Which of P, Q, G, T1 and T2 are needed: 7 electrons in 6 orbitals of BC at 2.90 Å

BC, with its nuclei 2.90 Å apart along z. We keep 7 electrons in 6 localized ROHF/cc-pVDZ orbitals of the quartet, and freeze the other 4. Filled in the mean field: 1 = s(B), 2 = s(C). Half filled: 3 = pz(B), 4 = px(C), 5 = py(C). Empty: 6 = pz(C).

H = Σ h_pq E_pq + ½ Σ (pq|rs)(E_pq E_rs − δ_qr E_ps), where E_pq = a_p†a_q + b_p†b_q, and a and b annihilate up and down electrons. Our bounds are for this finite model, defined by these rounded integrals, with h_pq = h_qp, (pq|rs) = (qp|rs) = (rs|pq) and all others zero. All energies are in millihartree.
h11 = −2083, h22 = −2814, h33 = −1912, h44 = −2441, h55 = −2441, h66 = −2464, h12 = −27, h13 = −155, h16 = 5, h23 = 30, h26 = 108, h36 = 169
(11|11) = 461, (11|22) = 184, (11|33) = 422, (11|44) = 180, (11|55) = 180, (11|66) = 217, (22|22) = 569, (22|33) = 217, (22|44) = 549, (22|55) = 549, (22|66) = 545, (33|33) = 418, (33|44) = 210, (33|55) = 210, (33|66) = 249, (44|44) = 570, (44|55) = 512, (44|66) = 509, (55|55) = 570, (55|66) = 509, (66|66) = 566
(12|12) = 2, (13|13) = 88, (14|14) = 1, (15|15) = 1, (16|16) = 12, (23|23) = 14, (24|24) = 113, (25|25) = 113, (26|26) = 108, (34|34) = 4, (35|35) = 4, (36|36) = 46, (45|45) = 29, (46|46) = 28, (56|56) = 28
(11|13) = −5, (11|16) = 27, (11|23) = 25, (11|26) = −23, (11|36) = 73, (22|12) = 1, (22|13) = 43, (22|16) = −18, (22|23) = −32, (22|26) = −11, (22|36) = −88, (33|12) = 1, (33|13) = −2, (33|16) = 19, (33|23) = 22, (33|26) = −22, (33|36) = 61, (44|12) = 1, (44|13) = 40, (44|16) = −16, (44|23) = −31, (44|26) = −12, (44|36) = −80, (55|12) = 1, (55|13) = 40, (55|16) = −16, (55|23) = −31, (55|26) = −12, (55|36) = −80, (66|12) = 2, (66|13) = 45, (66|16) = −15, (66|23) = −24, (66|26) = −18, (66|36) = −82
(12|13) = 7, (12|16) = 1, (12|23) = 3, (12|26) = −9, (13|16) = 22, (13|23) = 1, (13|26) = −10, (13|36) = −9, (14|34) = 1, (14|46) = −2, (15|35) = 1, (15|56) = −2, (16|23) = 4, (16|26) = −2, (16|36) = 13, (23|26) = −30, (23|36) = 15, (24|34) = −10, (24|46) = −4, (25|35) = −10, (25|56) = −4, (26|36) = −9, (34|46) = −7, (35|56) = −7

We want the energy E of the lowest quartet to within 3. In which order should the standard conditions be added, and which make others redundant? The variational 2-RDM (two-electron reduced density matrix) lower bound, or bootstrap, is a semidefinite program. Its unknowns are the one- and two-body moments (expectation values), and it minimizes ⟨H⟩ under conditions that the true state meets. The moments that it finds, the minimizer, need not be those of any state. They can be taken real, and averaged over spin rotations and the changes of orbitals' signs that leave H unchanged. For an open shell, averaging over rotations makes the program smaller but the bound weaker. They obey the sum rules ⟨N⟩ = 7, ⟨E_pq N⟩ = 7⟨E_pq⟩ and ⟨S²⟩ = 15/4. The usual conditions are ⟨O†O⟩ ≥ 0 for every O that removes two electrons (the P condition), adds two (Q) or moves one (G), and each splits into a singlet and a triplet block by the spin of O. We start with P alone. We leave aside doublet T2, which is by far the largest block. At each step we try several further conditions, and keep the cheapest that meets the target, or else the cheapest that gains at least nine tenths as much as the best.

For orbital 1, say, α1 = a1†a1, β1 = b1†b1, α1′ = 1 − α1, n1 = E11, m1 = 2 − n1, q1 = n1 − 1, S1 is its spin, and z1 and s1 project on zero and single occupation. A configuration lists the number of electrons in each orbital. The upper bound comes from a trial state, here the lowest quartet eigenvector, at −10085.761. Its main configurations, with their weights rounded down, are 221110 96.6%, 201112 1.6%, 211111 1.0%, 202111 0.15%, 212110 0.12%, 022111 0.09%. Numbers are computed in floating point unless they are called proved. Proved bounds are rounded outwards. Unproved energies and gains can be off by 1 in their last digit, as we round them so that they add up. Working uses the printed numbers, an expectation value given without working uses the unrounded moments, and a 0 may be a small number rounded.

Step 1. P alone gives −13453.976, which leaves a gap of 3368.215. We show a few of the moments, rounded, in units of 10⁻³. We mostly pick ones that differ a lot from the trial state's, or that a test below depends on.
moment | meaning | trial state | minimizer
m2 | holes in s(C) | 49 | −1394
z1 | s(B) empty | 1 | −2362
z2 | s(C) empty | 18 | −2394
m1m2 | holes in s(B) times holes in s(C) | 1 | 10084
m1q3 | holes in s(B) times excess electrons in pz(B) | 2 | 1490
E31 | an electron from s(B) to pz(B) | −7 | −620
E32 | an electron from s(C) to pz(B) | 43 | −342
Against the trial state, the minimizer changes the terms of H that move no electrons by −3083.46. Among the others, it saves most on moving an electron from s(B) to pz(B) (−120.49), then an electron from s(C) to pz(B) (−112.74), then an electron from pz(B) to pz(C) (−44.36).

To find the numbered tests, we scan thousands of simple inequalities at the minimizer, and pick a few that it breaks, favouring short ones with a large estimated gain.

(1) This tests the spins and occupations of s(B) and s(C) with the G operators u = α1, v = α2′ and w = β2.
⟨u†u⟩ = ⟨α1⟩ = ⟨1 − α1′⟩ = 1000 − (−681) = 1681
⟨v†v⟩ = ⟨α2′⟩ = −697, which is already impossible
⟨w†w⟩ = ⟨β2⟩ = ⟨1 − β2′⟩ = 1000 − (−697) = 1697
⟨u†v⟩ = ⟨α2′ − α1′α2′⟩ = −697 − 2299 = −2996
⟨u†w⟩ = ⟨1 − α1′ − β2′ + α1′β2′⟩ = 1000 − (−681) − (−697) + 2744 = 5122
⟨v†w⟩ = ⟨α2′ − α2′β2′⟩ = −697 − (−2394) = 1697
For O = u + v − w, ⟨O†O⟩ = 1681 + (−697) + 1697 + 2(−2996) − 2(5122) − 2(1697) = −16949, which is impossible. The trial state gives 85.

(2) X = q3 − m1, the electrons in s(B) and pz(B) less 3, takes integer values, so X² ≥ X.
⟨X⟩ = ⟨q3 − m1⟩ = −828 − (−1362) = 534
⟨X²⟩ = ⟨1 + m1 + 2 z1 − s3 − 2 m1q3⟩ = 1000 + (−1362) + 2(−2362) − 172 − 2(1490) = −8238
⟨½X(X − 1)⟩ = ½(−8238) − ½(534) = −4386, which is impossible. The trial state gives 3.1.

Erdahl's T1 condition is ⟨O†O + OO†⟩ ≥ 0 for any sum O of products of three annihilators. The three-body terms cancel. T2 is like T1, but for products of a creator followed by two annihilators. Doublet or quartet limits O to that spin.
A condition's cost is its number of Lagrange multipliers: one for an equation or inequality, and r(r + 1)/2 for each spin block with r rows, which makes 2034 for P, Q and G. Its least eigenvalue is that of its matrix at the current minimizer, in the moments' units, with a row for each distinct product of operators. Its gain is the rise in the bound when we add it and solve again.
condition | cost | least eigenvalue | gain
singlet Q | 231 | −2479 | 2289.774
triplet Q | 120 | −769 | 1638.110
singlet G | 666 | −8696 | 3260.390
triplet G | 666 | −3729 | 1976.440
doublet T1 | 2485 | −2490 | 2554.398
quartet T1 | 210 | −769 | 1128.408
quartet T2 | 4095 | −3729 | 2318.002
We keep singlet G, and the gap falls to 107.825.

Step 2.
moment | meaning | trial state | minimizer
n6 | electrons in pz(C) | 49 | 736
z2 | s(C) empty | 18 | 725
S1·S2 | spin correlation of s(B) and s(C) | 0 | −131
S5·S6 | spin correlation of py(C) and pz(C) | 3 | 176
E42² | a pair from s(C) to px(C) | 0 | −381

(3) W = 2 S1·S2 + S2·S6 vanishes unless s(C) has an unpaired electron. If only orbital 1 has one too, W ≥ −3/2, and if only 6 has, W ≥ −¾. If both have, W is ¾ in the quartet and −¾ ± ½√3 in the doublets. So, rounding down, W ≥ −(13/8) s2.
⟨(13/8) s2 + 2 S1·S2 + S2·S6⟩ = (13/8)(−1438) + 2(−131) + 78 ≈ −2521, which is impossible. The trial state gives 23.4.

(4) This tests the spins and occupations of s(C), py(C) and pz(C) with the T1 operators u = a2a5b6 and v = a2b5a6, writing (u,v) for ⟨u†v + vu†⟩.
(u,u) = ⟨α2α5β6 + α2′α5′β6′⟩ = ⟨α2′ − α2′α5 − α2′β6 + α5β6⟩ = 6 − 102 − 157 + 117 = −136, which is already impossible
(v,v) = ⟨α2β5α6 + α2′β5′α6′⟩ = ⟨α2′ − α2′β5 − α2′α6 + β5α6⟩ = 6 − 151 − 105 + 117 = −133, which is already impossible
(u,v) = ⟨−a5†b6†b5a6⟩ = 117
For O = u − v, (O,O) = −136 + (−133) − 2(117) = −503, which is impossible. The trial state gives 1.5.

condition | cost | least eigenvalue | gain
singlet Q | 231 | −248 | 81.696
triplet Q | 120 | −100 | 36.253
triplet G | 666 | −743 | 43.772
doublet T1 | 2485 | −261 | 64.226
quartet T1 | 210 | 31 | 0.000
quartet T2 | 4095 | −816 | 42.258
The last addition has cut the gain of quartet T1 from 1128.408 to 0.000. We keep singlet Q, and the gap falls to 26.129.

Step 3.
moment | meaning | trial state | minimizer
n6 | electrons in pz(C) | 49 | 353
z2 | s(C) empty | 18 | 137
S4·S6 | spin correlation of px(C) and pz(C) | 3 | 77
E31² | a pair from s(B) to pz(B) | −2 | −83
E62² | a pair from s(C) to pz(C) | −251 | −471

(5) This tests the amplitude for moving an electron from s(C) to pz(C) with the T2 operators u = b1†a1a2 and v = b2†a2a6.
(u,u) = ⟨α1β1′α2 + α1′β1α2′⟩ = ⟨β1′ − α1′β1′ + α1′α2′ − β1′α2′⟩ = −16 − 41 + (−10) − (−1) = −66, which is already impossible
(v,v) = ⟨α2β2′α6 + α2′β2α6′⟩ = ⟨α2′ − α2′β2′ − α2′α6 + β2′α6⟩ = 81 − 137 − 94 + 87 = −63, which is already impossible
(u,v) = ⟨a6†b1†b2a1⟩ = −4
For O = u + v, (O,O) = −66 + (−63) + 2(−4) = −137, which is impossible. The trial state gives 8.6.

(6) An orbital that is empty or doubly occupied acts as a spin ½ (Anderson's pseudospin), which adding a pair flips. W = ¼[(n1 − 1)(n3 − 1) + (E13² + E31²)] is a product of the pseudospins of s(B) and pz(B). It is ¼ or −¾ if neither is singly occupied, and otherwise 0. So W ≥ −¾(1 − s3).
⟨¾(1 − s3) + W⟩ = ⟨¾ + ¼ q3 − ¾ s3 − ¼ m1q3 + ½ E31²⟩ = 750 + ¼(−52) − ¾(940) − ¼(39) + ½(−83) = −19.25, which is impossible. The trial state gives 3.2.

condition | cost | least eigenvalue | gain
triplet Q | 120 | −35 | 6.728
triplet G | 666 | −70 | 8.903
doublet T1 | 2485 | −65 | 17.986
quartet T1 | 210 | 42 | 0.000
quartet T2 | 4095 | −87 | 11.663
We keep doublet T1, and the gap falls to 8.143.

Step 4. The unit is now 10⁻⁴.
moment | meaning | trial state | minimizer
n6 | electrons in pz(C) | 487 | 2416
s4 | px(C) singly occupied | 10000 | 9171
z1 | s(B) empty | 11 | 168
z2 | s(C) empty | 179 | 414
E42² | a pair from s(C) to px(C) | 0 | −506
Against the trial state, the minimizer changes the terms of H that move no electrons by +17.09. Among the others, it saves most on moving a pair from s(C) to px(C) (−5.72), then a pair from s(C) to py(C) (−5.72), then an electron from pz(B) to pz(C) (−3.99).

(7) X = β1′ + β2′ + β5 − α1′ − α2′ takes integer values, so X(X − 1) ≥ 0.
⟨½X(X − 1)⟩ = ⟨α1′ + α2′ − α1′β1′ + α1′α2′ − β1′α2′ − α1′β2′ + β1′β2′ − α1′β5 + β1′β5 − α2′β2′ − α2′β5 + β2′β5⟩ = −85 + 506 − 168 + (−66) − (−31) − (−31) + (−66) − (−59) + (−28) − 414 − 342 + 179 = −363, which is impossible. The trial state gives 49.

(8) This tests the spins and occupations of s(B) with the G operators u = α1′ and v = β1′.
⟨u†u⟩ = ⟨α1′⟩ = −85, which is already impossible
⟨v†v⟩ = ⟨β1′⟩ = −85, which is already impossible
⟨u†v⟩ = ⟨α1′β1′⟩ = 168
For O = u − v, ⟨O†O⟩ = −85 + (−85) − 2(168) = −506, which is impossible. The trial state gives 12.1.

condition | cost | least eigenvalue | gain
triplet Q | 120 | −147 | 2.875
triplet G | 666 | −272 | 2.007
quartet T1 | 210 | 388 | 0.000
quartet T2 | 4095 | −369 | 2.440
We keep triplet Q, and the gap falls to 5.268.

Step 5.
moment | meaning | trial state | minimizer
n6 | electrons in pz(C) | 487 | 1738
s4 | px(C) singly occupied | 10000 | 9427
z2 | s(C) empty | 179 | 331
S1·S2 | spin correlation of s(B) and s(C) | 1 | 4
E42² | a pair from s(C) to px(C) | 0 | −293

(9) The spin of s(C) can't pair fully with s(B) and pz(B) at once. They have spin j ≤ 1, and its product with a spin ½ is at least −(j + 1)/2. So S2·(S1 + S3) ≥ −s2.
⟨s2 + S1·S2 + S2·S3⟩ = −84 + 4 + (−13) = −93, which is impossible. The trial state gives 91.

(10) This tests the spins and occupations of s(C) and px(C) with the T2 operators u = b2†a2b4, v = α2a4 and w = β2a4.
(u,u) = ⟨α2β2′β4 + α2′β2β4′⟩ = ⟨α2′ − α2′β2′ − α2′β4 + β2′β4⟩ = 289 − 331 − 197 + 106 = −133, which is already impossible
(v,v) = ⟨α2α4 + α2α4′⟩ = ⟨1 − α2′⟩ = 10000 − 289 = 9711
(w,w) = ⟨β2α4 + β2α4′⟩ = ⟨1 − β2′⟩ = 10000 − 289 = 9711
(u,v) = ⟨a2†b4†b2a4⟩ = −91
(u,w) = ⟨−a2†b4†b2a4⟩ = 91
(v,w) = ⟨1 − α2′ − β2′ + α2′β2′⟩ = 10000 − 289 − 289 + 331 = 9753
For O = 2u + v − w, (O,O) = 4(−133) + 9711 + 9711 + 4(−91) − 4(91) − 2(9753) = −1344, which is impossible. The trial state gives 131.

condition | cost | least eigenvalue | gain
triplet G | 666 | −63 | 0.310
quartet T1 | 210 | 253 | 0.000
quartet T2 | 4095 | −97 | 0.546
We keep quartet T2, and the gap falls to 4.722.

We stop here, at our limit of five steps.

The bound falls short of the target.

T2′ extends T2 by letting each of its two squares add its own single annihilators, on any of the same orbitals, to O.
We are left with singlet P, triplet P, singlet G, singlet Q, doublet T1, triplet Q and quartet T2, which cost 7948 and leave 4.722. For comparison, P, Q and G leave 15.064, and all nine blocks leave 4.722. Adding all of T2′ to those, at a cost of 30201, would leave 0.281.

For the member of the multiplet with Sz = S, which S₊ annihilates, instead of the average over rotations, P, Q and G alone would cost 5772 and leave an energy gap of 0.029.

For the conditions that we kept, the Lagrange multipliers write H as a constant plus terms with nonnegative expectation values (a sum-of-squares certificate, too long to print). Rounding them and the trial state, checking in exact arithmetic and rounding the result outwards proves −10090.483 ≤ E ≤ −10085.761.
Evaluating the certificate in the trial state shows where the remaining gap is, rounded so as to add up: 0.067 in singlet P, 0.520 in singlet G, 2.916 in singlet Q, 0.858 in doublet T1, 0.063 in triplet Q and 0.298 in quartet T2. The other condition has under 0.001.